Ground-state phase diagram of the Ising model on the breathing kagome lattice

The infinite breathing kagome lattice has sites (0,0), (2,0), (0,2), repeated with periods (5,0) and (0,5), with metric R² = x² + xy + y². Each site has a spin σ = ±1, and H = Σ J σᵢσⱼ, counting each pair once, with couplings labelled by symmetry class.

class | R² | example | pairs per site
1 | 4 | (0,0) to (2,0) | 1
2 | 9 | (−3,0) to (0,0) | 1
4 | 25 | (0,0) to (5,0) | 2

Bound the ground-state energy per site, E₀, for all real J₁, J₂ and J₄.

With spatial averages C = ⟨σᵢσⱼ⟩, the energy per site is E = J₁C₁ + J₂C₂ + 2J₄C₄. An inequality that holds in every state of a small cluster can be averaged over all the cluster's symmetry images. That makes it a linear constraint on these moments in any configuration, periodic or not. Below, a, b, c, … are the values on a cluster's sites, in order, and brackets give the classes of their pairs.

On the straight row a (−3,0), b (0,0), c (2,0) [bc in class 1; ab in 2; ac in 4], ⟨(a−b+c)²⟩ = 3 − 2C₁ − 2C₂ + 2C₄ ≥ 1, as the sum is odd, so L₁ = 1 − C₁ − C₂ + C₄ ≥ 0.
On the sites of L₁, (a+b−c)² ≥ 1 gives L₂ = 1 − C₁ + C₂ − C₄ ≥ 0.
On the equilateral triangle a (0,−3), b (−3,0), c (0,0) [all pairs in class 2], (a+b+c)² ≥ 1 gives L₃ = 1 + 3C₂ ≥ 0.
On the sites of L₁, (b+c−a)² ≥ 1 gives L₄ = 1 + C₁ − C₂ − C₄ ≥ 0.
On (0,0), (2,0), (0,2) [all pairs in class 1], (a+b+c)² ≥ 1 gives L₅ = 1 + 3C₁ ≥ 0.
On a (0,2), b (2,0), c (−3,0), d (0,−3) [ab in 1; cd in 2; bc, da in 4], one of a = b, b ≠ c, c ≠ d, d ≠ a must fail. Their failure rates obey (1 − C₁)/2 + 2(1 + C₄)/2 + (1 + C₂)/2 ≥ 1, or L₆ = 2 − C₁ + C₂ + 2C₄ ≥ 0.
On a (0,−3), b (−3,0), c (2,0), d (0,2) [cd in 1; ab in 2; bc, da in 4], one of a = b, b ≠ c, c ≠ d, d ≠ a must fail. Their failure rates obey (1 − C₂)/2 + 2(1 + C₄)/2 + (1 + C₁)/2 ≥ 1, or L₇ = 2 + C₁ − C₂ + 2C₄ ≥ 0.
On a (5,−3), b (2,0), c (5,0), d (0,2), e (5,2), f (−3,5), g (0,5), k (2,5), l (5,5), add these lines, whose means follow the arrows:
  bd + ce + gk → 3C₁
  ab + ac + bc + df + dg + ek + el + fg + kl → 9C₂
  ad + ae + bf + cl + fk + gl → 6C₄
Over 2⁹ states the least sum is −6, so L₈ = 2 + C₁ + 3C₂ + 2C₄ ≥ 0.
On a (0,0), b (2,0), c (5,0), d (7,0), e (0,2), f (5,2), g (0,5), k (2,5), l (0,7), add:
  ab + ae + be + cd + cf + df + gk + gl + kl → 9C₁
  bc + eg + fk → 3C₂
  ac + ag + bd + dk + el + fl → 6C₄
Over 2⁹ states the least sum is −6, so L₉ = 2 + 3C₁ + C₂ + 2C₄ ≥ 0.

These enclose a polytope with 8 vertices. As E is linear, its least value at a vertex bounds E₀ from below.

vertex | k with Lₖ = 0 | C₁ | C₂ | C₄ | E
I | 1, 2, 4 | 1 | 1 | 1 | J₁ + J₂ + 2J₄
II | 2, 3, 4, 5 | −1/3 | −1/3 | 1 | (6J₄ − J₁ − J₂)/3
III | 1, 2, 3, 6 | 1 | −1/3 | −1/3 | (3J₁ − J₂ − 2J₄)/3
IV | 1, 4, 5, 7 | −1/3 | 1 | −1/3 | (3J₂ − J₁ − 2J₄)/3
V | 3, 5, 8, 9 | −1/3 | −1/3 | −1/3 | (−J₁ − J₂ − 2J₄)/3
VI | 1, 6, 7, 8, 9 | 0 | 0 | −1 | −2J₄
VII | 5, 7, 9 | −1/3 | 1/3 | −2/3 | (J₂ − J₁ − 4J₄)/3
VIII | 3, 6, 8 | 1/3 | −1/3 | −2/3 | (J₁ − J₂ − 4J₄)/3

Periodic structures realize these:
I: σ = +1 everywhere.
II: σ = −1 only where x + y ≡ 0 mod 5 (3-site cell).
III: σ = −1 only where y ≡ 0 mod 2 (6-site cell).
IV: σ = −1 only where y ≡ 0, 7 mod 10 (6-site cell).
V: σ = −1 only where 2x + y ≡ 0, 7, 9 mod 10 (6-site cell).
VI: σ = −1 only at (0,0), (2,0), (0,2), (5,2), (2,5), (5,5), with periods (10,0), (0,10) (12-site cell).
VII: σ = −1 only at (0,0), (2,0), (5,2), (2,5), (5,5), with periods (10,0), (0,10) (12-site cell).
VIII: σ = −1 only where 2x − y ≡ 0, 3, 5, 9, 13, 14, 15, 19, 23 mod 30 (18-site cell).

As all 8 are realized, the bound is always exact. A realized vertex is a ground state wherever no adjacent vertex (in brackets) is lower, for example:
II: J₁ + J₂ ≥ 0 (I), J₁ ≥ 2J₄ (III), J₂ ≥ 2J₄ (IV), J₄ ≤ 0 (V).
III: J₂ + 2J₄ ≥ 0 (I), 2J₄ ≥ J₁ (II), J₂ ≥ 3J₁ + 4J₄ (VI), J₁ + J₄ ≤ 0 (VIII).
IV: J₁ + 2J₄ ≥ 0 (I), 2J₄ ≥ J₂ (II), J₁ ≥ 3J₂ + 4J₄ (VI), J₂ + J₄ ≤ 0 (VII).
V: J₄ ≥ 0 (II), J₁ + J₂ ≥ 4J₄ (VI), J₂ ≥ J₄ (VII), J₁ ≥ J₄ (VIII).
VI: 3J₁ + 4J₄ ≥ J₂ (III), 3J₂ + 4J₄ ≥ J₁ (IV), 4J₄ ≥ J₁ + J₂ (V), J₂ + 2J₄ ≥ J₁ (VII), J₁ + 2J₄ ≥ J₂ (VIII).
VII: J₂ + J₄ ≥ 0 (IV), J₄ ≥ J₂ (V), J₁ ≥ J₂ + 2J₄ (VI).
VIII: J₁ + J₄ ≥ 0 (III), J₄ ≥ J₁ (V), J₂ ≥ J₁ + 2J₄ (VI).

The last table starts from the box in which each moment has its own range, and admits the Lₖ by cluster size. It counts the region's vertices and those that a structure realizes. The searches whose results were kept took 0.7 s.

inequalities | vertices | realized | relative volume
none | 8 | 1 | 5.59
up to 3 sites | 7 | 4 | 1.07
up to 4 sites | 6 | 5 | 1.03
up to 9 sites | 8 | 8 | 1.00